Glauber dynamics of the hard-core gas on the square–octagon lattice

Every site of the square–octagon lattice (each site has 2 square bonds and 1 linking bond) has a particle (●) or none (○). A configuration's weight has a factor 0 per bond with both ends occupied and 1/2 per particle. At rate 1 each site is redrawn given the rest. Bound the generator's least nonzero decay rate Δ, for all large periodic systems whose sides are multiples of 6 cells.

All bounds and ranges are rounded outwards (lower limits down, upper ones up). The percentage width comes from the printed bounds.

Dobrushin's bound. A one-site difference between two coupled copies heals at rate 1. It spreads to a neighbour no faster than its influence, the total variation by which it changes that neighbour's law. So Δ ≥ 1 − Σ influence. Throughout, outside neighbours are treated as independent, even if shared or adjacent, which only adds cases. A site's law, as one neighbour (the partner) changes, with one row for each value of its odds:
other neighbours | odds ●:○ without the partner | P(●) if the partner is ●, ○ | influence
square bond:
square ●, linking ● | 0:1 | 0, 0 | 0
square ○, linking ○ | 1:2 | 0, 1/3 | 1/3
linking bond:
square ●● | 0:1 | 0, 0 | 0
square ○○ | 1:2 | 0, 1/3 | 1/3
Here 1 − (2·1/3 + 1·1/3) is 0, so it fails.

Pairs. Minus the generator is a sum H of projectors hₓ = 1 − (conditional average over site x), which commute unless adjacent, so H² ≥ H + Σ{h,h′} over bonds. Also {h,h′} ≥ −c(h + h′), with c the two sites' maximal correlation given the rest. The largest distinct values:
bond | their odds without each other | joint weights | c²
square | 1:2, 1:2 | [[0,1], [1,2]] | 1²/(1·3·1·3) = 1/9
linking | 1:2, 1:2 | [[0,1], [1,2]] | 1²/(1·3·1·3) = 1/9
So the largest c on each bond equals the largest influence, and this gains nothing on Dobrushin.

Clusters. A semidefinite program shares the products in H² among the bonds and the connected sets of k sites, so that each set's Σb{h,h′} + Σah is ≥ 0 for every boundary. Then Δ ≥ 1 − Σa, summed over the sets that contain a site.
k | shapes | boundary cases | Δ ≥ (each a constant) | Δ ≥ (each a depends on the neighbours) | unknowns in the latter | seconds
2 | 2 | 4 | none | none | 2 | 0.01
3 | 2 | 16 | 0.168 | 0.168 | 12 | 0.02
4 | 5 | 48 | 0.285 | 0.285 | 34 | 0.07
5 | 6 | 125 | 0.310 | 0.310 | 78 | 0.2
Without the positive products of non-neighbours, k = 5 gives 0.0883.

Upper bound. Δ ≤ ⟨H²⟩/⟨H⟩ for any test function. Take Σεₓuₓ, with u = 1, 0 on ●, ○ and ε alternating in sign. With dₓ = hₓuₓ, the ratio is 1 + 2Σ_bonds Re(ε*ε′)⟨dd′⟩/Σ_sites |ε|²⟨d²⟩. Each average lies between its extremes over all boundary conditions of a surrounding patch:
patch | ⟨d²⟩ | ⟨dd′⟩ square | ⟨dd′⟩ linking | Δ ≤
6 sites (0.01 s) | 0.086 to 0.194 | 0.0164 to 0.0556 | 0.0151 to 0.0556 | 0.754
10 sites (0.01 s) | 0.086 to 0.142 | 0.0164 to 0.0316 | 0.0151 to 0.0401 | 0.663
14 sites (0.02 s) | 0.108 to 0.142 | 0.0164 to 0.027 | 0.0195 to 0.0291 | 0.632
20 sites (0.5 s) | 0.118 to 0.141 | 0.0201 to 0.027 | 0.0213 to 0.0291 | 0.564
Per cell, the last is 1 + (−8·0.0201 − 4·0.0213)/(4·0.141). So 0.310 ≤ Δ ≤ 0.564, a width of 45% of the upper bound.